Ground-state bootstrap of coupled anharmonic modes

On the whole of ℝ², with ħ = 1, H = 0.5p_x² + 0.125p_y² + V and
  V = −0.5x² + x⁴ − 2y² + 0.5y⁴ − 0.1x²y² − 0.5y.
Bound the ground energy E₀ on both sides.

Bounds, including derived ones, are rounded outwards (lower ones down, upper ones up). Widths, growth factors and percentages come from the printed numbers, and keep two significant digits.

The ground state is invariant under x → −x. The partial derivatives of V are
  V_x = 4x³ − 0.2xy² − x
  V_y = −0.2x²y + 2y³ − 4y − 0.5
Stationarity, ⟨[H, O]⟩ = 0, gives
  O = xp_x: ⟨p_x²⟩ = 4⟨x⁴⟩ − 0.2⟨x²y²⟩ − ⟨x²⟩
  O = yp_y: ⟨p_y²⟩ = −0.8⟨x²y²⟩ + 8⟨y⁴⟩ − 16⟨y²⟩ − 2⟨y⟩
  O = p_y: −0.2⟨x²y⟩ + 2⟨y³⟩ − 4⟨y⟩ − 0.5 = 0
So E₀ = ⟨ε⟩, with ε = 3x⁴ − 0.3x²y² + 1.5y⁴ − x² − 4y² − 0.75y.

Every state has ⟨O†O⟩ ≥ 0, and the ground state also has ⟨O†[H, O]⟩ ≥ 0, as O cannot lower its energy. For O = ∂_x + W, with a polynomial W, these are ⟨P⟩ ≥ 0 and ⟨N⟩ ≥ 0, where
  P = xV_x + W² − W_x, N = ½V_xx − 2WV_x + 0.5W_x² + 0.125W_y², and likewise in the other variables, with their own ⟨p²⟩ from above as the first term of P.

From below:
  O = ∂_x + 0.9x: P₁ = 4x⁴ − 0.2x²y² − 0.19x² − 0.9
  O = ∂_y − 4 − 0.2x² + 2y²: P₂ = 0.04x⁴ − 1.6x²y² + 12y⁴ + 1.6x² − 32y² − 6y + 16
  ε − 0.5P₁ − 0.125P₂ = 0.995x⁴ − 1.105x² − 1.55
This equals −1.87 + vᵀGv, where the positive pivots of G's Gaussian elimination show that it is a sum of squares:
  v = (x², 1), G = [0.995, −0.5525; −0.5525, 0.32], pivots ≈ 1.0, 0.013
Hence E₀ ≥ −1.87.

From above:
  O = ∂_x + 2.8x: N₃ = −22.4x⁴ + 1.12x²y² + 11.6x² − 0.1y² + 3.42
  O = ∂_y + 1.6y: N₄ = 0.64x²y² − 6.4y⁴ − 0.1x² + 15.8y² + 1.6y − 1.68
  −ε − 0.16N₃ − 0.24N₄ + 0.08V_y = 0.584x⁴ − 0.0328x²y² + 0.036y⁴ − 0.016x²y + 0.16y³ − 0.832x² + 0.224y² + 0.046y − 0.184
This equals −0.6 + vᵀGv:
  v = (y², x², y, 1), G = [0.036, −0.0164, 0.08, 0.02; −0.0164, 0.584, −0.008, −0.416; 0.08, −0.008, 0.184, 0.023; 0.02, −0.416, 0.023, 0.416], pivots ≈ 0.036, 0.58, 0.0048, 0.12
Hence E₀ ≤ 0.6.

Give weight 1 to x and y and weight 2 to each momentum. Both conditions, for all O up to a total weight, and stationarity, for products of two such O, form a semidefinite program in the moments. Its least and greatest ⟨H⟩ bound E₀, and its duals are checked exactly. The width between the bounds is relative to the zero-point energy, E₀ − min V ≈ 1.30.

constraints | free moments | lower | upper | width | seconds
⟨V⟩ with position moments only | 8 | −2.8513 | none | — | 0.02
weight 2, without ⟨O†[H, O]⟩ ≥ 0 | 7 | −1.86 | none | — | 0.02
weight 2 (8 operators) | 10 | −1.86 | 0.46 | 1.8 | 0.03
weight 3 (16 operators) | 20 | −1.5586 | 0.03 | 1.2 | 0.07
weight 4 (30 operators) | 30 | −1.553570 | −0.22 | 1.0 | 0.2
weight 5 (50 operators) | 48 | −1.55354187 | −0.24 | 1.0 | 0.8
weight 6 (80 operators) | 65 | −1.55354177 | −1.5535363 | 4.2×10⁻⁶ | 3
weight 7 (120 operators) | 93 | −1.55354174 | −1.55354171 | 2.3×10⁻⁸ | 13

Trial states give E₀ ≤ −1.55327 (Hartree product) and E₀ ≤ −1.55354172 (44 oscillator states a variable). The bootstrap's upper bound passes the first at weight 6.

With constraints left out at weight 6, and a looser tolerance that alone can cost up to 2×10⁻⁸, each bound's distance from the opposite end of the best interval, [−1.55354174, −1.55354172], grows by the factor in brackets:

restriction | lower | upper
momenta appear in no product | −1.5625 (×1.8×10⁵) | 0.21 (×3.2×10⁵)
no product of two momenta | −1.5535431 (×28) | −0.24 (×2.4×10⁵)
⟨O†[H, O]⟩ ≥ 0 only to weight 5, stationarity kept | −1.55354187 (×3.0) | −0.25 (×2.4×10⁵)
no O of weight 6 acts on x | −1.55354187 (×3.0) | −1.5513 (×410)
no O of weight 6 acts on y | −1.55354178 (×1.2) | −0.24 (×2.4×10⁵)

The same constraints bound other means. The further columns are uncertified.

mean of | certified at weight 6 | a loose optimum at weight 2, without ⟨O†[H, O]⟩ ≥ 0 | Hartree product state
y | [1.39380, 1.39383] | 0.63 | 1.39
x² | [0.34798, 0.34799] | 0.5554 | 0.35
y² | [2.03484, 2.03486] | 2.06 | 2.03
x²y² | [0.71342, 0.71343] | 1.14 | 0.71
x⁴ | [0.31214, 0.31215] | 0.3085 | 0.31
p_x² | [0.75792, 0.75793] | 0.45 | 0.76

The loose optimum has ⟨x⁴⟩/⟨x²⟩² = 1.00, as if |x| took a single value, while the true ratio is in [2.577, 2.578]. The covariance of x² and y² is in [0.005309, 0.005347], so they are correlated. A Gaussian with variances 0.32 and 0.088, centred at (0, 1.4), gives E₀ ≤ −1.5187, above the best upper bound by 2.7% of the zero-point energy.